Does a stack of two dielectric layers reflect at every angle up to 45°?

An infinite stack of period 1 has thicknesses d = 0.2 and 0.8 and permittivities ε = 16 and 10. Let ν be the period over the vacuum wavelength, and λ = (2πν)². Light that has angle θ in vacuum obeys −(p u′)′ = λ w u, with p = 1 and w = ε − sin²θ for TE waves, or p = 1/ε and w = 1 − sin²θ/ε for TM waves. The first gap runs from ν₁ to ν₂. Is any frequency in it for both polarizations and all θ ≤ 45°?

Bounds are rounded outwards (lower ones down, upper ones up). Percentages come from the printed numbers.

As θ grows w falls, so by min–max every edge rises, and only ν₂ at 0° and ν₁ at 45° matter. At 0° the two polarizations have the same bands, so start there with TE. The edges are the two lowest antiperiodic eigenvalues λⱼ = 1/xⱼ, and by Hadamard's theorem the period's transfer matrix has (2 + tr T)/4 = Π(1 − λxⱼ). A layer with r = d/p, m = wd and φ² = λrm multiplies (u, pu′) by [[cos φ, r sin φ/φ], [−λm sin φ/φ, cos φ]]. The running product T is a power series with exact rational coefficients, shown here cut short and rounded:

through layer | r | m | T₁₁ | T₁₂ | T₂₁ | T₂₂
1 | 0.2 | 3.2 | 1 − 0.32λ + 0.017067λ² | 0.2 − 0.021333λ | −3.2λ + 0.34133λ² | 1 − 0.32λ + 0.017067λ²
2 | 0.8 | 8 | 1 − 6.08λ + 5.7515λ² | 1 − 1.7707λ | −11.2λ + 21.675λ² | 1 − 5.12λ + 4.6251λ²

The full, unrounded product has
(2 + tr T)/4 ≈ 1 − 2.8 λ + 2.59413 λ² − 0.959465 λ³ + 0.190007 λ⁴ − 0.0234094 λ⁵ + …

The xⱼ are the Green's operator's eigenvalues, all positive, and Newton's identities give its traces sₙ = Σ xⱼⁿ:
s₁ = Σr Σm/4 = 1×11.2/4 = 2.8
s₂ ≈ 2.8 s₁ − 2.59413 × 2 ≈ 2.65174
s₃ ≈ 2.8 s₂ − 2.59413 s₁ + 0.959465 × 3 ≈ 3.03970
s₄ ≈ 2.8 s₃ − 2.59413 s₂ + 0.959465 s₁ − 0.190007 × 4 ≈ 3.55868
s₅ ≈ 2.8 s₄ − 2.59413 s₃ + 0.959465 s₂ − 0.190007 s₁ + 0.0234094 × 5 ≈ 4.20821

Since x₁ ≤ s₁, ν₁ ≥ 0.0951 (Lyapunov, Krein). The ratio sₙ/sₙ₋₁ bounds x₁ from below, being a weighted mean of the xⱼ. Likewise the roots of (s₃ − xs₂)(s₅ − xs₄) = (s₄ − xs₃)² are Ritz values, and bound x₁ and x₂ from below. From these s₂ to s₅, x² − 1.7355x + 0.64744 ≈ 0, so x₁ ≥ 1.1926 and x₂ ≥ 0.542. Each leaves less of s₅ for the other: x₁⁵ + x₂⁵ ≤ s₅, with x₂ ≤ x₁, gives x₁ ≤ 1.3300 and x₂ ≤ 1.13. The exact traces confirm all four. Without rounding, in terms of ν = 1/(2π√x), and ending at other traces, against a true gap of about 0.015354 (uncertified, from the roots of 2 + tr T):

last trace | ν₁ | ν₂ | share of the gap proved
1 | ≥ 0.0951 | ≥ 0.134 | none
2 | [0.124, 0.164] | ≥ 0.148 | none
3 | [0.132, 0.149] | ≥ 0.148 | none
4 | [0.135, 0.147] | [0.149, 0.473] | 13.0%
5 | [0.1380, 0.1458] | [0.150, 0.217] | 27.4%
6 | [0.1408, 0.1435] | [0.153, 0.165] | 61.9%
7 | [0.14198, 0.14233] | [0.1566, 0.1583] | 92.9%
8 | [0.142125, 0.142160] | [0.15738, 0.15759] | 99.1%
9 | [0.1421393, 0.1421429] | [0.157481, 0.157507] | 99.9%

For TM at 45°:

through layer | r | m | T₁₁ | T₁₂ | T₂₁ | T₂₂
1 | 3.2 | 0.19375 | 1 − 0.31λ + 0.016017λ² | 3.2 − 0.33067λ | −0.19375λ + 0.020021λ² | 1 − 0.31λ + 0.016017λ²
2 | 8 | 0.76 | 1 − 4.9λ + 4.2295λ² | 11.2 − 20.645λ | −0.95375λ + 1.6148λ² | 1 − 5.782λ + 5.2144λ²

The full, unrounded product has
(2 + tr T)/4 ≈ 1 − 2.6705 λ + 2.3609833 λ² − 0.83342845 λ³ + 0.15753187 λ⁴ − 0.018525016 λ⁵ + …

s₁ = Σr Σm/4 = 11.2×0.95375/4 = 2.6705
s₂ ≈ 2.6705 s₁ − 2.3609833 × 2 ≈ 2.4096037
s₃ ≈ 2.6705 s₂ − 2.3609833 s₁ + 0.83342845 × 3 ≈ 2.6301261
s₄ ≈ 2.6705 s₃ − 2.3609833 s₂ + 0.83342845 s₁ − 0.15753187 × 4 ≈ 2.9302609
s₅ ≈ 2.6705 s₄ − 2.3609833 s₃ + 0.83342845 s₂ − 0.15753187 s₁ + 0.018525016 × 5 ≈ 3.2957464

From these s₂ to s₅, x² − 1.637431x + 0.5712101 ≈ 0, so x₁ ≥ 1.1334 and x₂ ≥ 0.503. Then x₁ ≤ 1.2669 and x₂ ≤ 1.08. The exact traces confirm all four. Without rounding, in terms of ν = 1/(2π√x), and ending at other traces, against a true gap of about 0.01515:

last trace | ν₁ | ν₂ | share of the gap proved
1 | ≥ 0.0973 | ≥ 0.137 | none
2 | [0.127, 0.168] | ≥ 0.151 | none
3 | [0.135, 0.153] | ≥ 0.152 | none
4 | [0.139, 0.151] | [0.152, 0.491] | 6.60%
5 | [0.1414, 0.1495] | [0.153, 0.225] | 23.1%
6 | [0.1443, 0.1473] | [0.156, 0.169] | 57.4%
7 | [0.14562, 0.14601] | [0.1600, 0.1618] | 92.3%
8 | [0.145783, 0.145823] | [0.16084, 0.16106] | 99.1%
9 | [0.1457993, 0.1458033] | [0.160941, 0.160968] | 99.9%

So ν₁ at 45° lies in [0.1457993, 0.1458033] for TM, and nine traces likewise put it in [0.14508, 0.14510] for TE, against [0.157481, 0.157507] for ν₂ at 0°. Hence 0.1458033 < ν < 0.157481 is in the gap throughout, which is 76% of the gap proved at 0°.